From density inequalities to an energy bound: Lu⁴⁹⁺

Lu⁴⁹⁺ (titanium-like lutetium) has 22 electrons and a fixed nucleus, with H = Σᵢ(−½∇ᵢ² − 71/rᵢ) + W (continuum, nonrelativistic, atomic units), where W sums 1/rᵢⱼ over 231 pairs. A state with density ρ has kinetic energy T ≥ K∫ρ^(5/3) with K = 2.235 (Lieb–Thirring, with Frank, Hundertmark, Jex and Nam's constant), and ⟨W⟩ ≥ D(ρ) − C∫ρ^(4/3) with C = 1.68 (Lieb–Oxford), where D is the Hartree energy. Use them to bound Lu⁴⁹⁺'s lowest energy E.

Bounds are rounded outwards (lower ones down, upper ones up). Gaps and percentages come from the printed numbers.

The Hartree–Fock determinant [Ar] 3d⁴ ⁵D gives E ≤ −11772. It has T = 11772 against K∫ρ^(5/3) = 8557, and a repulsion 177 below its Hartree energy against the allowance C∫ρ^(4/3) = 377 (ρ spherically averaged). So Lieb–Thirring gives away 3215, or 27% of T, and Lieb–Oxford 200.

Without W, Lieb–Thirring gives E ≥ −1.471 × 71² × 22^(1/3) ≥ −20778, where the exact shells give −71²(2/2 + 8/8 + 12/18) ≥ −13443. To keep W, use D(ρ) ≥ ∫Vρ − D(σ), which drops D(ρ − σ) ≥ 0. Here σ is a sum of Gaussians of charges q and radii a, with the potential V = Σq erf(r/a)/r. Then E ≥ 22μ − D(σ) + ∫min[Kρ^(5/3) − Cρ^(4/3) − (71/r − V + μ)ρ], minimized over ρ at each point. With (q, a) = (0.22, 0.0028), (1.4, 0.013), (5.4, 0.042), (15, 0.11) and μ = −180, E ≥ −18747. That is still 5304 below the bare shells.

Instead, apply Lieb–Thirring only to a share ε of T, just to tame the concave term, and keep the rest exact. As f(ρ) = εKρ^(5/3) − Cρ^(4/3) ≥ −C²ρ/(4εK), that costs about εT + 22C²/(4εK) = 11772ε + 6.95/ε, which suggests ε ≈ 0.024. The full bound is best at ε = 0.024, which leaves 22 electrons in h = −0.488∇² − 71/r + V − C²/(0.096K), a shift of about 13.2. Then (q, a) = (1.3, 0.012), (6.3, 0.052), (14.3, 0.16) gives D(σ) ≤ 1778.71 (the unrounded sum of self-energies near 56.2, 305, 510 and cross terms near 173, 131, 604) and, per electron, the lower bounds 1s² −2297.44, 2s² −470.54, 2p⁶ −455.18, 3s² −185.86, 3p⁶ −179.59, 3d⁴ −168.99, so E ≥ −10392.26 − 1778.71 ≥ −12171.

A better line under f is a tangent to its convex envelope g, taken at the local value of σ: f(ρ) ≥ g(σ) + g′(σ)(ρ − σ). For ε = 0.032, g = f above ρ = (C/(2εK))³ = 1620, where the determinant has about 6.7 electrons. Now h = −0.484∇² − 71/r + V + g′(σ), with (q, a) = (0.19, 0.0066), (1.2, 0.015), (6.1, 0.053), (14.3, 0.16). The tables give its terms at a few radii (adding V's parts as rounded), and then its filled levels beside the unscreened ones.

r | σ | V | g′(σ)
0.01 | 60600 | 18 + 79 + 128 + 101 = 326 | 95.9
0.02 | 17800 | 9 + 56 + 124 + 100 = 289 | 22.8
0.05 | 3590 | 4 + 24 + 100 + 98 = 226 | −6.35
0.1 | 633 | 2 + 12 + 61 + 89 = 164 | −9.87
0.2 | 131 | 0.9 + 6.0 + 30.5 + 66.0 = 103.4 | −9.87
0.5 | 0.036 | 0.4 + 2.4 + 12.2 + 28.6 = 43.6 | −9.87

subshell | electrons | −71²/(1.936n²) | determinant's orbital energy | level ≥
1s | 2 | −2604 | −2279 | −2261.92
2s | 2 | −651 | −465 | −468.19
2p | 6 | −651 | −450 | −455.26
3s | 2 | −289 | −177 | −183.67
3p | 6 | −289 | −170 | −177.99
3d | 4 | −289 | −161 | −168.00

With D(σ) ≤ 1744.19 (the unrounded sum of self-energies near 2.18, 38.3, 280, 510 and cross terms near 15.7, 24.5, 19.1, 150, 120, 584) and ∫[σg′(σ) − g(σ)] ≤ 77.95, E ≥ −10299.06 − 1744.19 − 77.95 ≥ −12122. Other shares, with σ refitted, give:

ε | constant shift: E ≥ | tangent: E ≥ | gain
0.008 | −12558 | −12558 | none
0.02 | −12181 | −12158 | 23
0.06 | −12453 | −12181 | 272
0.1 | −12955 | −12315 | 640

Evaluating each step in the determinant splits the gap (uncertified):

step | constant, ε = 0.024 | tangent, ε = 0.032
Lieb–Oxford | 200.0 | 200.0
Lieb–Thirring on εT | 77.2 | 102.9
replacing f by a line | 117.8 | 43.0
D(ρ − σ) | 0.7 | 0.2
the rest (orbital relaxation, mesh and rounding) | 3.3 | 3.9

The pointwise, constant and tangent bounds miss the determinant by 59%, 3.4% and 3.0% of its energy. In the last, Lieb–Oxford causes 57% of the gap. The bound −12122 closes 79% of the bare shells' gap. Onsager's smearing, which needs no share of T, gives the best bound, E ≥ −11931. The pointwise, constant and tangent bounds took 0.4, 0.6 and 3 seconds, but the constant one started from the σ of Onsager's bound, which took 2.